The order of the levels of a sum of two powers

In the continuum in three dimensions, H = −∇² + V(r) (ħ = 1, mass ½), with V(r) = r³ + 15√r. A level's label starts with its number of radial nodes plus one. In what order do the lowest levels come, and how short a proof does each step have?

Bounds are rounded outwards (lower ones down, upper ones up), and each staircase's heights away from the curve that it bounds, sometimes with an extra margin. Gaps between levels come from the printed numbers.

At a fixed energy ε, the reduced radial function obeys w″ = Qw, with Q = ℓ(ℓ + 1)/r² + (V − ε). By Sturm's theorem its zeros count the sector's levels below ε, and raising Q can only remove zeros. So a staircase above Q can prove that one level is below ε, and a staircase below Q that the next is above. The table lists consecutive levels from a validated integration, with the running number of states, not counting spin. It then gives the uncertified kinetic energy, the gap to the next level, between the middles of their intervals and relative to the lower one's kinetic energy, a separating ε, and the fewest steps found for the two staircases, with at most 60 each and round radii.

level | E between | states | ⟨T⟩ | gap | ε | steps
1s | 16.652 and 16.653 | 1 | 3.89 | 131% | 19 | 5 + 2
1p | 21.764 and 21.765 | 4 | 5.69 | 67% | 24 | 8 + 9
2s | 25.570 and 25.571 | 5 | 7.56 | 9.6% | 26.1 | 29 + 56
1d | 26.296 and 26.297 | 10 | 7.55 | 50% | 28 | 9 + 7
2p | 30.107 and 30.108 | 13 | 9.63 | 5.2% | – | none found
1f | 30.605 and 30.606 | 20 | 9.49 | 36% | 32 | 11 + 9
3s | 34.053 and 34.054 | 21 | 11.7 | 4.0% | – | none found
2d | 34.520 and 34.521 | 26 | 11.7 | 2.6% | – | none found
1g | 34.824 and 34.825 | 35 | 11.5 | – | – | –

Three of these pairs of staircases are written out below. On a step of height ±k², let a be k times its length. Then y = w′/w becomes k(y + k tanh a)/(k + y tanh a) for +k², and k(y − k tan a)/(k + y tan a) for −k². w starts at zero, and the last step adds a zero if it's entered with y < −k. A wall is an infinitely high step, which starts w at zero or ends the count. Each row gives the radius where a step ends, its height (proved in interval arithmetic), a, the new y and the zeros so far. The proof itself uses unrounded a and y.

For 1p < 24, Q = 2/r² − 24 + 15√r + r³, and a staircase above Q must give at least one zero:
r | height | a | y | zeros
0.195 | wall | – | ∞ | 0
0.36 | 35.23 | 0.9794 | 7.885 | 0
0.52 | 0.48 | 0.1109 | 3.528 | 0
1.05 | −5.64 | 1.259 | −0.6837 | 0
1.3 | −3.51 | 0.4684 | −2.001 | 0
1.6 | −0.14 | 0.1122 | −5.145 | 0
2.3 | 11.3 | 2.353 | 3.664 | 1
∞ | wall | – | – | 1

For 2s > 24, Q = −24 + 15√r + r³, and a staircase below Q must give at most one zero:
r | height | a | y | zeros
0.16 | −24.1 | 0.7855 | 4.908 | 0
0.35 | −18 | 0.8061 | 0.2205 | 0
0.91 | −15.1 | 2.176 | 6.358 | 1
1.15 | −9 | 0.7200 | 1.304 | 1
1.3 | −6.4 | 0.3795 | 0.2445 | 1
1.45 | −4.8 | 0.3286 | −0.4842 | 1
1.65 | −2.9 | 0.3406 | −1.210 | 1
1.9 | −0.3 | 0.1369 | −1.847 | 1
∞ | 3.5 | – | k ≈ 1.871 | 1

For 1d < 28, Q = 6/r² − 28 + 15√r + r³, and a staircase above Q must give at least one zero:
r | height | a | y | zeros
0.39 | wall | – | ∞ | 0
0.63 | 20.88 | 1.097 | 5.717 | 0
0.84 | −0.72 | 0.1782 | 2.514 | 0
1.3 | −5.14 | 1.043 | −0.4736 | 0
1.5 | −3.58 | 0.3784 | −1.361 | 0
1.7 | −1.45 | 0.2408 | −2.294 | 0
2 | 2.72 | 0.4948 | −4.240 | 0
2.6 | 14.66 | 2.297 | 5.722 | 1
∞ | wall | – | – | 1

For 2p > 28, Q = 2/r² − 28 + 15√r + r³, and a staircase below Q must give at most one zero:
r | height | a | y | zeros
0.25 | 11.5 | 0.8478 | 4.915 | 0
0.4 | −6 | 0.3674 | 2.241 | 0
1.3 | −11.1 | 2.998 | 3.013 | 1
1.55 | −7.6 | 0.6892 | 0.3903 | 1
1.8 | −4.8 | 0.5477 | −0.8533 | 1
2.1 | −1.5 | 0.3674 | −1.810 | 1
∞ | 3.4 | – | k ≈ 1.844 | 1

For 1f < 32, Q = 12/r² − 32 + 15√r + r³, and a staircase above Q must give at least one zero:
r | height | a | y | zeros
0.46 | wall | – | ∞ | 0
0.67 | 34.99 | 1.242 | 6.991 | 0
0.82 | 7.32 | 0.4058 | 4.027 | 0
0.96 | −0.01 | 0.01400 | 2.574 | 0
1.1 | −3.39 | 0.2578 | 1.526 | 0
1.5 | −4.92 | 0.8872 | −0.6488 | 0
1.7 | −3.37 | 0.3672 | −1.568 | 0
1.9 | −1.14 | 0.2135 | −2.640 | 0
2.15 | 2.53 | 0.3976 | −5.471 | 0
2.8 | 16.59 | 2.648 | 4.362 | 1
∞ | wall | – | – | 1

For 3s > 32, Q = −32 + 15√r + r³, and a staircase below Q must give at most two zeros:
r | height | a | y | zeros
0.2 | −32.1 | 1.133 | 2.651 | 0
0.74 | −25.3 | 2.716 | 6.477 | 1
0.97 | −18.7 | 0.9946 | −0.05396 | 1
1.5 | −16.4 | 2.146 | 6.063 | 2
1.75 | −10.3 | 0.8023 | 0.9285 | 2
1.95 | −6.8 | 0.5215 | −0.4731 | 2
2.15 | −3.7 | 0.3847 | −1.390 | 2
2.35 | −0.1 | 0.06325 | −1.955 | 2
∞ | 3.9 | – | k ≈ 1.975 | 2